Anticommuting sets for the XXZ model on an open chain of three sites

Each site has a spin ½ with Pauli matrices X, Y, Z, and a string is a product of these. Enclose the lowest eigenvalue E₀ of
  (a) H = X₁X₂ + Y₁Y₂ + X₂X₃ + Y₂Y₃ + 3Z₁Z₂ + 3Z₂Z₃
  (b) H = 2X₁X₂ + 2Y₁Y₂ + 2X₂X₃ + 2Y₂Y₃ + Z₁Z₂ + Z₂Z₃
  (c) H = −2X₁X₂ − 2Y₁Y₂ − 2X₂X₃ − 2Y₂Y₃ + 3Z₁Z₂ + 3Z₂Z₃
  (d) H = 2X₁X₂ + 2Y₁Y₂ + X₂X₃ + Y₂Y₃ + 3Z₁Z₂ − 2Z₂Z₃

Bounds are rounded outwards (lower ones down, upper ones up). Percentages come from the rounded numbers as printed.

(a) Giving each term its own lowest eigenvalue, E₀ ≥ −10. These terms anticommute:
  X₁X₂ with Y₂Y₃, Z₂Z₃
  Y₁Y₂ with X₂X₃, Z₂Z₃
  X₂X₃ with Z₁Z₂
  Y₂Y₃ with Z₁Z₂
A sum Σ aP of mutually anticommuting strings squares to Σ a², so it is at least −√(Σ a²). Splitting the terms into such groups,
  X₁X₂ + 3Z₂Z₃ ≥ −√(1 + 9) = −√10
  3Z₁Z₂ + Y₂Y₃ ≥ −√(9 + 1) = −√10
  Y₁Y₂ + X₂X₃ ≥ −√(1 + 1) = −√2
and E₀ ≥ −√2 − 2√10 ≥ −7.7388.

Putting a = ⟨P⟩ gives Σ⟨P⟩² ≤ 1 on any such set. These inequalities can be added with weights, even where the sets overlap. The weighted sets
  1 × {X₂X₃, Z₁Z₂}
  1 × {X₁X₂, Z₂Z₃}
  1 × {Y₁Y₂, Z₂Z₃}
  1 × {Y₂Y₃, Z₁Z₂}
add up to ⟨X₁X₂⟩² + ⟨Y₁Y₂⟩² + ⟨X₂X₃⟩² + ⟨Y₂Y₃⟩² + 2⟨Z₁Z₂⟩² + 2⟨Z₂Z₃⟩² ≤ 4. By Cauchy–Schwarz, with each squared coupling divided by its coefficient in that sum,
  ⟨H⟩² ≤ 4·(1 + 1 + 1 + 1 + 9/2 + 9/2) = 52,
so E₀ ≥ −2√13 ≥ −7.2112.

For an upper bound, take the state (unnormalized, with Z = 1 on ↑):
  |↑↓↓⟩ − 4|↓↑↓⟩ + |↓↓↑⟩ on sites 1, 2 and 3, with ⟨X₁X₂⟩ = ⟨Y₁Y₂⟩ = ⟨X₂X₃⟩ = ⟨Y₂Y₃⟩ = −4/9, ⟨Z₁Z₂⟩ = ⟨Z₂Z₃⟩ = −8/9
This gives ⟨H⟩ = −4/9 − 4/9 − 4/9 − 4/9 + 3·(−8/9) + 3·(−8/9) = −64/9 ≤ −7.1111.

Hence −7.2112 ≤ E₀ ≤ −7.1111, a gap of 1.4% of the trial energy's depth below the spectrum's mean (at 0). Numerically (uncertified) E₀ ≈ −7.1231, so the lower bound has 88% of the slack.

(b) Term by term, E₀ ≥ −10. Grouping the terms,
  2X₁X₂ + Z₂Z₃ ≥ −√(4 + 1) = −√5
  Z₁Z₂ + 2Y₂Y₃ ≥ −√(1 + 4) = −√5
  2Y₁Y₂ + 2X₂X₃ ≥ −√(4 + 4) = −2√2
and E₀ ≥ −2√2 − 2√5 ≥ −7.3006.

The weighted sets
  2 × {Y₁Y₂, X₂X₃}
  1 × {X₁X₂, Z₂Z₃}
  1 × {X₁X₂, Y₂Y₃}
  1 × {Y₂Y₃, Z₁Z₂}
add up to 2⟨X₁X₂⟩² + 2⟨Y₁Y₂⟩² + 2⟨X₂X₃⟩² + 2⟨Y₂Y₃⟩² + ⟨Z₁Z₂⟩² + ⟨Z₂Z₃⟩² ≤ 5. By Cauchy–Schwarz,
  ⟨H⟩² ≤ 5·(4/2 + 4/2 + 4/2 + 4/2 + 1 + 1) = 50,
so E₀ ≥ −5√2 ≥ −7.0711.

For an upper bound, take the state:
  3|↑↓↓⟩ − 5|↓↑↓⟩ + 3|↓↓↑⟩ on sites 1, 2 and 3, with ⟨X₁X₂⟩ = ⟨Y₁Y₂⟩ = ⟨X₂X₃⟩ = ⟨Y₂Y₃⟩ = −30/43, ⟨Z₁Z₂⟩ = ⟨Z₂Z₃⟩ = −25/43
This gives ⟨H⟩ = 2·(−30/43) + 2·(−30/43) + 2·(−30/43) + 2·(−30/43) − 25/43 − 25/43 = −290/43 ≤ −6.7441.

Hence −7.0711 ≤ E₀ ≤ −6.7441, a gap of 4.8% of the trial energy's depth below the spectrum's mean (at 0). Numerically E₀ ≈ −6.7446, so the lower bound has over 99% of the slack.

(c) Term by term, E₀ ≥ −14. Grouping the terms,
  −2X₁X₂ + 3Z₂Z₃ ≥ −√(4 + 9) = −√13
  3Z₁Z₂ − 2Y₂Y₃ ≥ −√(9 + 4) = −√13
  −2Y₁Y₂ − 2X₂X₃ ≥ −√(4 + 4) = −2√2
and E₀ ≥ −2√2 − 2√13 ≥ −10.0396.

The weighted sets
  1 × {Y₁Y₂, X₂X₃}
  1 × {X₂X₃, Z₁Z₂}
  2 × {X₁X₂, Z₂Z₃}
  1 × {Y₁Y₂, Z₂Z₃}
  2 × {Y₂Y₃, Z₁Z₂}
add up to 2⟨X₁X₂⟩² + 2⟨Y₁Y₂⟩² + 2⟨X₂X₃⟩² + 2⟨Y₂Y₃⟩² + 3⟨Z₁Z₂⟩² + 3⟨Z₂Z₃⟩² ≤ 7. By Cauchy–Schwarz,
  ⟨H⟩² ≤ 7·(4/2 + 4/2 + 4/2 + 4/2 + 9/3 + 9/3) = 98,
so E₀ ≥ −7√2 ≥ −9.8995.

For an upper bound, take the state:
  2|↑↑↓⟩ + 5|↑↓↑⟩ + |↑↓↓⟩ + 2|↓↑↑⟩ + 2|↓↑↓⟩ + |↓↓↑⟩ on sites 1, 2 and 3, with ⟨X₁X₂⟩ = ⟨Y₁Y₂⟩ = ⟨X₂X₃⟩ = ⟨Y₂Y₃⟩ = 8/13, ⟨Z₁Z₂⟩ = ⟨Z₂Z₃⟩ = −29/39
This gives ⟨H⟩ = −2·(8/13) − 2·(8/13) − 2·(8/13) − 2·(8/13) + 3·(−29/39) + 3·(−29/39) = −122/13 ≤ −9.3846.

Hence −9.8995 ≤ E₀ ≤ −9.3846, a gap of 5.5% of the trial energy's depth below the spectrum's mean (at 0). Numerically E₀ ≈ −9.4031, so the lower bound has 96% of the slack.

(d) Term by term, E₀ ≥ −11. Grouping the terms,
  2X₁X₂ − 2Z₂Z₃ ≥ −√(4 + 4) = −2√2
  3Z₁Z₂ + Y₂Y₃ ≥ −√(9 + 1) = −√10
  2Y₁Y₂ + X₂X₃ ≥ −√(4 + 1) = −√5
and E₀ ≥ −2√2 − √5 − √10 ≥ −8.2268.

The weighted sets
  1 × {Y₁Y₂, X₂X₃}
  3 × {X₂X₃, Z₁Z₂}
  5 × {X₁X₂, Z₂Z₃}
  4 × {Y₁Y₂, Z₂Z₃}
  4 × {Y₂Y₃, Z₁Z₂}
add up to 5⟨X₁X₂⟩² + 5⟨Y₁Y₂⟩² + 4⟨X₂X₃⟩² + 4⟨Y₂Y₃⟩² + 7⟨Z₁Z₂⟩² + 9⟨Z₂Z₃⟩² ≤ 17. By Cauchy–Schwarz,
  ⟨H⟩² ≤ 17·(4/5 + 4/5 + 1/4 + 1/4 + 9/7 + 4/9) = 41021/630,
so E₀ ≥ −8.0693.

For an upper bound, take the state:
  |↑↑↓⟩ − 4|↑↓↑⟩ + 6|↑↓↓⟩ + 6|↓↑↑⟩ − 4|↓↑↓⟩ + |↓↓↑⟩ on sites 1, 2 and 3, with ⟨X₁X₂⟩ = ⟨Y₁Y₂⟩ = −48/53, ⟨Z₁Z₂⟩ = −51/53, ⟨X₂X₃⟩ = ⟨Y₂Y₃⟩ = −8/53, ⟨Z₂Z₃⟩ = 19/53
This gives ⟨H⟩ = 2·(−48/53) + 2·(−48/53) − 8/53 − 8/53 + 3·(−51/53) − 2·(19/53) = −399/53 ≤ −7.5283.

Hence −8.0693 ≤ E₀ ≤ −7.5283, a gap of 7.2% of the trial energy's depth below the spectrum's mean (at 0). Numerically E₀ ≈ −7.5624, so the lower bound has 94% of the slack.